Order of two Bloch levels at X in a rectangular lattice with plane group p2mm

A particle in the infinite continuum has H = −∇² + V, with

V = −0.5 C₁ + 0.6 C₂ + 0.4 C₃
C₁ = cos y
C₂ = cos x cos y
C₃ = cos 2y

The coordinates are the phases bᵢ·r of the cell's reciprocal basis, so ∇² = ∂x² + 0.75∂y², with energies in units of ħ²b₁²/2m. Reciprocal vectors G = (h, j) have integer entries, and |G|² = h² + 0.75j².

At Bloch vector k = (1/2, 0), sector A is even under (x, y) → (−x, y) and (x, −y). Sector B is even under (x, −y), and odd under (−x, y). Bound their lowest levels, E_A and E_B, and Δ = E_B − E_A.

Bounds are rounded outwards (lower ones down, upper ones up). Percentages and bounds on Δ come from the printed numbers.

Term by term V ≥ −(0.5×1 + 0.6×1 + 0.4×1) = −1.5, and subdividing the cell proves V ≥ v = −0.779.

Sector A has symmetrized waves of kinetic energy 0.25, 1, 2.25, …, of which seven are needed.

function | kinetic energy t | mean square
f₁ = cos(x/2) | 0.25 | 1/2
f₂ = cos(x/2) cos y | 1 | 1/4
f₃ = cos(3x/2) | 2.25 | 1/2
f₄ = cos(3x/2) cos y | 3 | 1/4
f₅ = cos(x/2) cos 2y | 3.25 | 1/4
f₆ = cos(3x/2) cos 2y | 5.25 | 1/4
f₇ = cos(x/2) cos 3y | 7 | 1/4

C₁f₁ = f₂
C₂f₁ = (1/2) f₂ + (1/2) f₄
C₃f₁ = f₅
Vf₁ = −0.2 f₂ + 0.3 f₄ + 0.4 f₅
C₁f₂ = (1/2) f₁ + (1/2) f₅
C₂f₂ = (1/4) f₁ + (1/4) f₃ + (1/4) f₅ + (1/4) f₆
C₃f₂ = (1/2) f₂ + (1/2) f₇
Vf₂ = −0.1 f₁ + 0.2 f₂ + 0.15 f₃ − 0.1 f₅ + 0.15 f₆ + 0.2 f₇

So f₁ has energy θ = 0.25, and squared couplings (after normalization) w₂ = 0.2²/2 = 0.02, w₄ = 0.3²/2 = 0.045 and w₅ = 0.4²/2 = 0.08. Orthogonal to f₁ and f₂, H ≥ t + v ≥ 2.25 − 0.779 = 1.471. So E = 0.175 is a lower bound if the Schur complement of H − E on f₁ and f₂ is nonnegative. Each other function lowers that by at most the product of its couplings over t + v − E, which leaves 1/2 × [[a, b], [b, c]], with
a = 0.075 − 0.045/2.046 − 0.08/2.296 ≥ 0.0181
c = 0.5125 − 0.0225/1.296 − 0.005/2.296 − 0.01125/4.296 − 0.02/6.046 ≥ 0.487
|b| = |−0.1 + 0.02/2.296| ≤ 0.0913
As a > 0 and ac ≥ b², E_A ≥ 0.175. From above, f₁ + u f₂ has energy (0.25 − 0.2 u + 0.6 u²)/(1 + 0.5 u²), and u = 0.21 gives E_A ≤ 0.230.

Sector B starts at t = 0.25, 1, 2.25, …, of which seven are needed.

function | t | mean square
g₁ = sin(x/2) | 0.25 | 1/2
g₂ = sin(x/2) cos y | 1 | 1/4
g₃ = sin(3x/2) | 2.25 | 1/2
g₄ = sin(3x/2) cos y | 3 | 1/4
g₅ = sin(x/2) cos 2y | 3.25 | 1/4
g₆ = sin(3x/2) cos 2y | 5.25 | 1/4
g₇ = sin(x/2) cos 3y | 7 | 1/4

C₁g₁ = g₂
C₂g₁ = −(1/2) g₂ + (1/2) g₄
C₃g₁ = g₅
Vg₁ = −0.8 g₂ + 0.3 g₄ + 0.4 g₅
C₁g₂ = (1/2) g₁ + (1/2) g₅
C₂g₂ = −(1/4) g₁ + (1/4) g₃ − (1/4) g₅ + (1/4) g₆
C₃g₂ = (1/2) g₂ + (1/2) g₇
Vg₂ = −0.4 g₁ + 0.2 g₂ + 0.15 g₃ − 0.4 g₅ + 0.15 g₆ + 0.2 g₇

Here θ = 0.25, and w₂ = 0.8²/2 = 0.32, w₄ = 0.3²/2 = 0.045 and w₅ = 0.4²/2 = 0.08. Keeping g₁ and g₂, with E = −0.041 below 2.25 − 0.779:
a = 0.291 − 0.045/2.262 − 0.08/2.512 ≥ 0.2392
c = 0.6205 − 0.0225/1.512 − 0.08/2.512 − 0.01125/4.512 − 0.02/6.262 ≥ 0.568
|b| = |−0.4 + 0.08/2.512| ≤ 0.3682
As a > 0 and ac ≥ b², E_B ≥ −0.041. From above, g₁ + u g₂ has energy (0.25 − 0.8 u + 0.6 u²)/(1 + 0.5 u²), and u = 0.66 gives E_B ≤ −0.013.

So far −0.271 ≤ Δ ≤ −0.188, which already puts B lower. Now let P project on a sector's n functions of least kinetic energy, listed above or not. Ritz's upper bound ignores the rest. Schur's lower bound keeps the couplings to them, but lowers V to −0.779 among them. Aronszajn's lowers W = V + 0.779 ≥ 0 to WP(PWP)⁻¹PW, and also bounds the second level, which Temple's inequality needs.

sector | n | Ritz (upper) | Schur | Aronszajn | Temple | (upper − best lower)/splitting | time
A | 1 | 0.25 | 0.06 | 0.08 | −1.17 | 75% | 3 ms
A | 3 | 0.229 | 0.174 | 0.179 | 0.101 | 22% | 4 ms
A | 7 | 0.19172 | 0.19139 | 0.19139 | 0.18940 | 0.15% | 3 ms
A | 16 | 0.19142635 | 0.19142621 | 0.19142621 | 0.19142400 | 6.2×10⁻⁵% | 3 ms
B | 1 | 0.25 | −0.36 | −0.17 | −0.41 | 186% | 3 ms
B | 3 | −0.017 | −0.042 | −0.039 | −0.065 | 9.7% | 3 ms
B | 7 | −0.0332 | −0.0347 | −0.0347 | −0.0399 | 0.66% | 3 ms
B | 16 | −0.03451557 | −0.03451596 | −0.03451595 | −0.03452072 | 0.00017% | 3 ms

Hence −0.22594230 ≤ Δ ≤ −0.22594178, and B is lower. Among all the levels at this k (uncertified), E_A is band 2 and E_B is band 1.

First-order perturbation theory gives Δ = 0, missing the splitting. Second order gives 0.25 − 0.02/0.75 − 0.045/2.75 − 0.08/3 ≈ 0.1803 for A, which is provably too low, by about 4.9% of |Δ|. For B it gives 0.25 − 0.32/0.75 − 0.045/2.75 − 0.08/3 ≈ −0.2197, which is provably too low, by about 82% of |Δ|.

Against E_A ≈ 0.1914262 (from a more precise calculation), at n = 7 the Ritz value, 0.1917119, is 0.0002857 too high and the Schur bound, 0.1913902, is 0.0000360 too low. The omitted part of the state has mean kinetic energy 7.7 and mean potential 0.06 (uncertified), where the bound assumes −0.779. Giving every omitted function the least of their kinetic energies, 7, makes the Schur bound 0.1913384, which multiplies its error by 2.4. Using the floor −1.5 instead makes the Schur bound 0.1913512, which multiplies its error by 2.1.